A two-dimensional acceptor with heavy–light hole mixing

In effective atomic units H = ½p² + 0.2[(p_x² − p_y²)σ_x + 2p_xp_yσ_y] − 2σ_z − 1/r, with Pauli matrices σ for the two hole subbands. Enclose E, the second level with F_z = L_z + σ_z = 2, in the 2D continuum.

Bounds are rounded outwards (lower ones down, upper ones up), and each ε up to which W ≥ 0 is proved is rounded down. Gaps and percentages come from the printed numbers.

The bands' inverse masses are 0.6 and 1.4. At p = 0 the states σ_z = 1, −1 have energies −2 and 2, so the lowest edge is E₀ = −2. The kinetic energy is ½p·Gp for a 4×4 matrix G, whose symmetric choice has eigenvalues 0.2, 1 (×2) and 1.8. The momenta commute, so 0.4iε_abσ_z can be added to G_ab for free, which makes them 0.6 (×3) and 2.2.

The kinetic energy is at least 0.3p², and the sector's second Coulomb level has n = 5/2, so E ≥ −1/(2·0.6·2.5²) − 2 ≥ −2.13334.

To prove E ≥ ε, show that H − ε has at most one negative eigenvalue. For a share t of the kinetic energy, write H − ε = [t(p² + λ²)/2 − 1/r] + W. The bracket is diagonal in the Sturmians, which are Coulomb functions with the common exponent λ and ⟨1/r⟩ = 1. Its entries are tλn − 1, with n = radial nodes + |m| + ½, so only the first few are negative. W is a sum of squares ‖Xψ‖². Projecting each Xψ on a few Sturmians can only lower it, and leaves a finite matrix (Bazley–Fox).

Take t = 0.59, λ = 0.6 and ε = −2.10621, so that W = ½p·(G − 0.59)p + diag(0.00001, 4.00001). Drop the last term, which is positive. Let c₁ to c₈ be ψ's coefficients on (n, m, spin) = (3/2, 1, ↑), (5/2, 1, ↑), (7/2, 1, ↑), (7/2, 3, ↓), (9/2, 1, ↑), (9/2, 3, ↓), (11/2, 1, ↑), (11/2, 3, ↓). The bracket is nonnegative on all others, and on these it gives
  −0.469c₁² − 0.115c₂² + 0.239c₃² + 0.239c₄² + 0.593c₅² + 0.593c₆² + 0.947c₇² + 0.947c₈².
Projected on n ≤ 9/2, the term in p·(G − t)p adds
  0.1793(c₁ + 0.5103c₂ − 0.1660c₃ − 1.482c₄ − 0.2755c₅ − 0.7200c₆ − 0.1500c₇ − 0.3200c₈)²
  + 0.2174(c₂ + 0.4748c₃ + 0.1196c₄ − 0.5399c₅ − 1.411c₆ − 0.2939c₇ − 0.6271c₈)²
  + 0.2065(c₃ + (8√15/123)c₄ + 0.01638c₅ + 0.006040c₆ − 0.6191c₇ − 1.321c₈)²
  + 0.02016(c₄ + 0.2905c₆ − 0.04374c₈)²
  + 0.007804(c₅ + (40√7/287)c₆ + (√6/3)c₇ + (80√7/287)c₈)²
  + 0.01822(c₆ + (1/2)c₈)²
  + 0.001500(c₇)²
  + 0.01328(c₈)².
The sum has the diagonal −0.290, 0.149, 0.499, 0.669, 0.678, 1.14, 1.06, 1.43. Eliminating c₈ down to c₁ gives the pivots 1.43, 1.02, 1.09, 0.639, 0.644, 0.389, 0.0048, −0.515. With only one negative pivot, E ≥ −2.10621.

Now every square is projected on n ≤ N + 1. The upper bound is Rayleigh–Ritz's on n ≤ N, with its own λ, and both are checked in interval arithmetic.
N | functions | λ | t | lower | upper | gap/binding | seconds, given λ
5/2 | 2 | 0.6 | 0.59 | −2.107 | −2.0800 | 0.33 | 0.09
7/2 | 4 | 0.7 | 0.37 | −2.094 | −2.0800 | 0.17 | 0.09
11/2 | 8 | 0.8 | 0.25 | −2.0833 | −2.08103 | 0.028 | 0.08
15/2 | 12 | 0.8 | 0.25 | −2.08186 | −2.08133 | 0.0065 | 0.08
21/2 | 18 | 1 | 0.16 | −2.081568 | −2.081497 | 8.7e-4 | 0.08
29/2 | 26 | 1.2 | 0.11 | −2.0815272 | −2.0815157 | 1.4e-4 | 0.06
41/2 | 38 | 1.5 | 0.072 | −2.0815196 | −2.08151773 | 2.3e-5 | 0.1
57/2 | 54 | 1.5 | 0.072 | −2.08151816 | −2.081517929 | 2.8e-6 | 0.1
81/2 | 78 | 2 | 0.04 | −2.081517970 | −2.081517949 | 2.6e-7 | 0.1
The binding energy obeys 0.081517949 ≤ E₀ − E ≤ 0.081517970, and relative gaps use its lower end. The earlier lower bounds fall short of the best upper one by 64% (heaviest mass) and 30% (the worked projection).

At N = 41/2 and λ = 1.5, a small t leaves more Sturmians with tλn < 1, and a large t makes W ≥ 0 fail sooner:
t | 1/(tλ) | W ≥ 0 is proved up to ε = | lower
0.007 | 95.2 | −2.00788 | none found
0.02 | 33.3 | −2.02250 | none found
0.04 | 16.7 | −2.04500 | −2.0815200
0.072 | 9.26 | −2.08100 | −2.0815196
0.14 | 4.76 | −2.15750 | −2.1576

The best Ritz function's moments (uncertified) are ⟨1/r⟩ ≈ 0.166, ⟨r⟩ ≈ 8.80, ⟨p²⟩ ≈ 0.172 and ⟨σ_z⟩ ≈ 0.999. The weights of abs(m) = 1 and 3 are 0.99966 and 3.4e-4.

Other levels, bounded the same way:
sector | level | lower | upper | level − E ≥ | ≤
F_z = 1 | 1 | −4.20178 | −4.20151 | −2.12027 | −2.11999
F_z = 0 | 1 | −2.227683 | −2.227681 | −0.146166 | −0.146163
F_z = −1 | 1 | −2.081011 | −2.081007 | 0.000506 | 0.000511
F_z = 2 | 1 | −2.226918 | −2.226917 | −0.145401 | −0.145399

Varying the coefficient of −σ_z:
coefficient of −σ_z | E₀ | binding at least | at most
0 | 0 | 0.101515 | 0.101518
1 | −1 | 0.082775 | 0.082778
2 | −2 | 0.081517 | 0.081518
4 | −4 | 0.080804 | 0.080807
8 | −8 | 0.080418 | 0.080421